Lehmann's bounds on three ¹Σ⁺ levels of LiH₃⁴⁺ (line with spacings R, 2R/3 and R, R = 1.5 bohr)

Two electrons move in the continuum around fixed nuclei: H(1), Li, H(2) and H(3) lie on a line in that order, with spacings R, 2R/3 and R, where R = 1.5. In atomic units Ĥ = h₁ + h₂ + 1/r₁₂, with h = −∇²/2 − 1/r_H(1) − 3/r_Li − 1/r_H(2) − 1/r_H(3). Energies omit the nuclear repulsion, 3/1 + 1/1.5 + 3/1.5 + 1/2.5 + 3/2.5 + 1/4 ≈ 7.517. The point group is C∞v, of whose rotations about the z axis only multiples of 45° are used to sort the states. In the sector ¹Σ⁺ (totally symmetric), the levels are E₀ ≤ E₁ ≤ …, with each multiplet counted once. Enclose the lowest few together.

Energy bounds are rounded outwards (lower ones and ρ down, upper ones up), and certified gaps are rounded up. Heights above E₀ and their percentages come from the printed bounds.

The states of h below −0.85 are counted by the eigenvalues above 1 of its Birman–Schwinger kernel. Expanding that in 2024 Sturmians, with a bound on the rest, shows that eigenvalue number 31 is at most 0.976, so there are only 30: 10×σ + 6×π + 3×δ + φ. Gaussian orbitals |i⟩ approximate those, and 6×σ + 3×π + δ more allow for correlation. Bounds on their residuals prove h ≥ Σ eᵢ|i⟩⟨i| − 0.85(1 − P), where P projects on all 44. These are the main ones used below, with their radius about the centre of charge, their mean inverse distance from each kind of centre (which shows where they sit) and their e:

orbital | √⟨r²⟩ | ⟨1/r_H(1)⟩ | ⟨1/r_Li⟩ | ⟨1/r_H(2)⟩ | ⟨1/r_H(3)⟩ | e
1σ | 0.646 | 0.65 | 2.99 | 1.05 | 0.41 | −6.583
2σ | 1.31 | 0.57 | 0.95 | 1.41 | 0.64 | −3.446
3σ | 1.86 | 1.08 | 0.89 | 0.57 | 0.41 | −2.851
4σ | 2.2 | 0.33 | 0.63 | 0.68 | 1.09 | −2.151
5σ | 2.2 | 0.67 | 0.58 | 0.70 | 0.40 | −1.909
6σ | 3.4 | 0.52 | 0.50 | 0.35 | 0.26 | −1.435
7σ | 3.0 | 0.43 | 0.39 | 0.40 | 0.48 | −1.302

Without repulsion a configuration has its bare energy, the sum of its e. A state with an electron outside P is only known to lie above −6.583 − 0.85 = −7.433, a ceiling on every bound from these orbitals. Bazley's projection restores part of the repulsion: by Cauchy–Schwarz, 1/r₁₂ is at least the operator that is (Q r₁₂ Q)⁻¹ on a set Q of configurations and 0 elsewhere, so that replacement lowers every level.

Alone in Q, a configuration is lifted by 1/⟨r₁₂⟩, which is less than its true ⟨1/r₁₂⟩, while the others stay at their bare energies. The lowest few are:

sector | configuration | bare | ⟨r₁₂⟩ | bare + 1/⟨r₁₂⟩ | ⟨1/r₁₂⟩
¹Σ⁺ | (1σ)² | −6.583 − 6.583 = −13.166 | 0.7283 | −11.79 | 1.87
¹Σ⁺ | 1σ 2σ | −6.583 − 3.446 = −10.029 | 1.339 | −9.28 | 0.998
¹Σ⁺ | 1σ 3σ | −6.583 − 2.851 = −9.434 | 1.684 | −8.84 | 0.830
¹Σ⁺ | 1σ 4σ | −6.583 − 2.151 = −8.734 | 2.325 | −8.30 | 0.605
¹Σ⁺ | 1σ 5σ | −6.583 − 1.909 = −8.492 | 2.129 | −8.02 | 0.597
¹Σ⁺ | 1σ 6σ | −6.583 − 1.435 = −8.018 | 3.038 | −7.69 | 0.476
¹Σ⁺ | 1σ 7σ | −6.583 − 1.302 = −7.885 | 2.988 | −7.55 | 0.392

That projection supplies a ρ ≤ Eₙ. Take the lowest n Ritz functions ψ of K correlated Gaussians, with upper bounds λ and residuals r = (Ĥ − λ)ψ. If their matrix of (Ĥ − x)(Ĥ − ρ) has k negative eigenvalues, then at least k levels lie between x and ρ, so Eₙ₋ₖ > x. That is Lehmann's bound. Even with half its kinetic energy, h is certified to stay above −12.2. So with T the electrons' kinetic energy and any s > 0, Ĥ + c ≥ (T + s)/2 for c = 24.4 + s/2. Dividing the product by Ĥ + c gives a weighted bound, in which (ρ + c)μ takes the place of ‖r‖² when x is near λ, for a certified μ ≥ 2⟨r|(T + s)⁻¹|r⟩. For comparison, "one by one" estimates the gap from applying that to single functions from the top down, each taking as its ρ the better of the result for the level above and Bazley's bound on it.

¹Σ⁺ has 16·17/2 (σ⊗σ) + 9·10/2 (π⊗π) + 4·5/2 (δ⊗δ) + 1·2/2 (φ⊗φ) = 192 configurations. With Q made from the lowest orbitals:

orbitals | size of Q | E₀ ≥ | E₁ ≥ | E₂ ≥ | E₃ ≥
1 | 1 | −11.793 | −10.029 | −9.434 | −8.734
2 | 3 | −11.780 | −9.434 | −9.269 | −8.734
3 | 6 | −11.743 | −9.269 | −8.799 | −8.734
5 | 7 | −11.738 | −9.268 | −8.797 | −8.734
7 | 16 | −11.722 | −9.232 | −8.794 | −8.242
13 | 22 | −11.718 | −9.229 | −8.794 | −8.241
18 | 47 | −11.705 | −9.224 | −8.770 | −8.222
30 | 83 | −11.699 | −9.219 | −8.762 | −8.221
37 | 134 | −11.673 | −9.195 | −8.757 | −8.188
44 | 192 | −11.566 | −9.170 | −8.708 | −8.163

Take n = 3, ρ = −8.163, s = 5 and c = 26.9. In brackets is each Ritz value's gap to its weighted lower bound, with both rounded outwards:

K | λ₀ | λ₁ | λ₂ | seconds
12 | −11.388 (2.286) | −9.031 (2.910) | −8.551 (3.209) | 0.7
24 | −11.420 (0.251) | −9.109 (1.529) | −8.645 (1.554) | 1.5
48 | −11.437 (0.033) | −9.134 (0.220) | −8.669 (0.565) | 3.5
96 | −11.4394 (0.0049) | −9.138 (0.034) | −8.676 (0.077) | 11
192 | −11.43971 (0.00061) | −9.1395 (0.0037) | −8.6769 (0.0083) | 39
384 | −11.439746 (0.000064) | −9.13962 (0.00049) | −8.6770 (0.0011) | 160

At K = 384, the certified gaps compare with the estimates from the matrix's diagonal alone:

level | ‖r‖²/(ρ − λ) | unweighted gap | μ(ρ + c)/(ρ − λ) | weighted gap | one by one
E₀ | 0.474/3.276746 ≈ 0.14 | 0.15 | 1.12×10⁻⁵·18.737/3.276746 ≈ 6.4×10⁻⁵ | 0.000064 | 8.7×10⁻⁵
E₁ | 0.469/0.97662 ≈ 0.48 | 0.63 | 2.48×10⁻⁵·18.737/0.97662 ≈ 0.00048 | 0.00049 | 0.00098
E₂ | 0.550/0.5140 ≈ 1.1 | 0.93 | 2.82×10⁻⁵·18.737/0.5140 ≈ 0.0010 | 0.0011 | 0.0010

level | leading configurations (uncertified) | best enclosure | height above E₀
E₀ | (1σ)² 97% | [−11.439810, −11.439746] | —
E₁ | 1σ 2σ 92%, 1σ 4σ 5% | [−9.14011, −9.13962] | [2.299636, 2.300190] (±0.012%)
E₂ | 1σ 3σ 91% | [−8.6781, −8.6770] | [2.761646, 2.762810] (±0.021%)